Relaxation rate of a birth–death process with cooperatively repressed production

A count n = 0, 1, 2, … rises by one at rate b(n) = 0.1n(n − 1) + 100/(n² + 9) (pairwise autocatalysis + cooperatively repressed production) and falls by one at rate d(n) = 0.25n(n − 1) + 4n/(n + 1) (pairwise competition + Michaelis–Menten removal). Bound the generator's gap Δ, with no cut-off on n.

Bounds are rounded outwards (lower ones down, upper ones up), and the constant B in Hardy's inequality is rounded up. Percentages come from the printed bounds.

For any observable f, the differences f(n+1) − f(n) decay under a tridiagonal matrix whose row n is −d(n), a(n) = b(n) + d(n+1), −b(n+1). Constants drop out, so its lowest level is Δ. A positive trial vector with successive ratios v(n) gives Chen's Barta-type bound Δ ≥ inf κ(n), κ = a(n) − d(n)/v(n−1) − b(n+1)v(n).
With v = 1, κ = (3n⁷ + 15n⁶ + 81n⁵ + 277n⁴ + 2626n³ + 8678n² + 8260n + 5600)/[10(n + 2)(n + 1)(n² + 9)(n² + 2n + 10)], and runs 28/9, 3.27, 3.07, 239/90, 122/51, 2.31, 2.37, 2.51, …. Its least value is at n = 5, so Δ ≥ 2.31.
With v = 21/20, κ runs 47/18, 2.97, 2.91, 2.61, 2.44, 2.45, 2.59, …. Its least value is at n = 4, so Δ ≥ 2.44.

From π(n+1)/π(n) = b(n)/d(n+1), the equilibrium π runs 0.0085, 0.047, 0.15, 0.26, 0.26, 0.16, 0.073, 0.027, 0.0092, 0.0030, …, with median 4. Hardy's inequality gives Δ ≥ 1/(4B), where B is the largest product of a tail's probability and the resistance Σ1/(πb) between it and the median. From the unrounded π, the largest on each side are 0.2044 × 1.474 for n ≤ 2 and 0.1139 × 1.994 for n ≥ 6. So Δ ≥ 1/(4 × 0.302) ≥ 0.827.

To force κ ≥ x, take p(n) = b(n+1)v(n) from the pivots p(n) = a(n) − x − b(n)d(n)/p(n−1). Long values of b, d and a are shown to five digits, but used unrounded:
n | b | d | a | p at x = 2.63, rounded down | at 2.64, up
0 | 100/9 | 0 | 118/9 | 10.48 | 10.48
1 | 10 | 2 | 79/6 | 8.628 | 8.619
2 | 513/65 | 19/6 | 1611/130 | 6.865 | 6.853
3 | 277/45 | 4.5 | 556/45 | 5.69 | 5.674
4 | 5.2 | 6.2 | 203/15 | 5.237 | 5.212
5 | 84/17 | 25/3 | 3777/238 | 5.377 | 5.33
6 | 47/9 | 153/14 | 173/9 | 5.978 | 5.875
7 | 859/145 | 14 | 23.480 | 6.975 | 6.723
8 | 2544/365 | 158/9 | 28.570 | – | 7.73
9 | 374/45 | 21.6 | 34.447 | – | 8.584
10 | 1081/109 | 575/22 | 41.084 | – | 8.248
11 | 153/13 | 187/6 | 630/13 | – | 1.35
12 | 13.854 | 477/13 | 56.568 | – | −322.6
As p(7) ≥ b(8), continue with v = 1. Then κ(8 + j) − 2.63 ≥ (30j⁷ + 1567j⁶ + 34391j⁵ + 404589j⁴ + 2687371j³ + 9622922j² + 15298730j + 4328100)/[100(j + 10)(j + 9)(j² + 16j + 73)(j² + 18j + 90)] ≥ 0, so Δ ≥ 2.63. The pivot −322.6 shows that a finite block has a level at or below 2.64, so Δ ≤ 2.64.

The same two tests, with x optimized:
pivots kept | tail v | Δ ≥ | Δ ≤ | width over the best upper bound | seconds
3 | 9/8 | 2.46 | 6.22 | 143% | 0.3
5 | 11/10 | 2.549 | 3.75 | 46% | 0.3
8 | 1 | 2.6305 | 2.77 | 5.3% | 0.3
10 | 1 | 2.6332 | 2.662 | 1.1% | 0.3
13 | 1 | 2.63499 | 2.6370 | 0.076% | 0.3
15 | 1 | 2.63514 | 2.63546 | 0.012% | 0.3
18 | 1 | 2.63517 | 2.63519 | <0.001% | 0.2

So 2.63517 ≤ Δ ≤ 2.63519, a width of under 0.001% of the upper bound. Hardy reaches 31% of that bound, and v = 21/20 reaches 93%. The test function n has ⟨b⟩/Var n ≈ 6.139/2.315, about 1.01 times that bound (uncertified).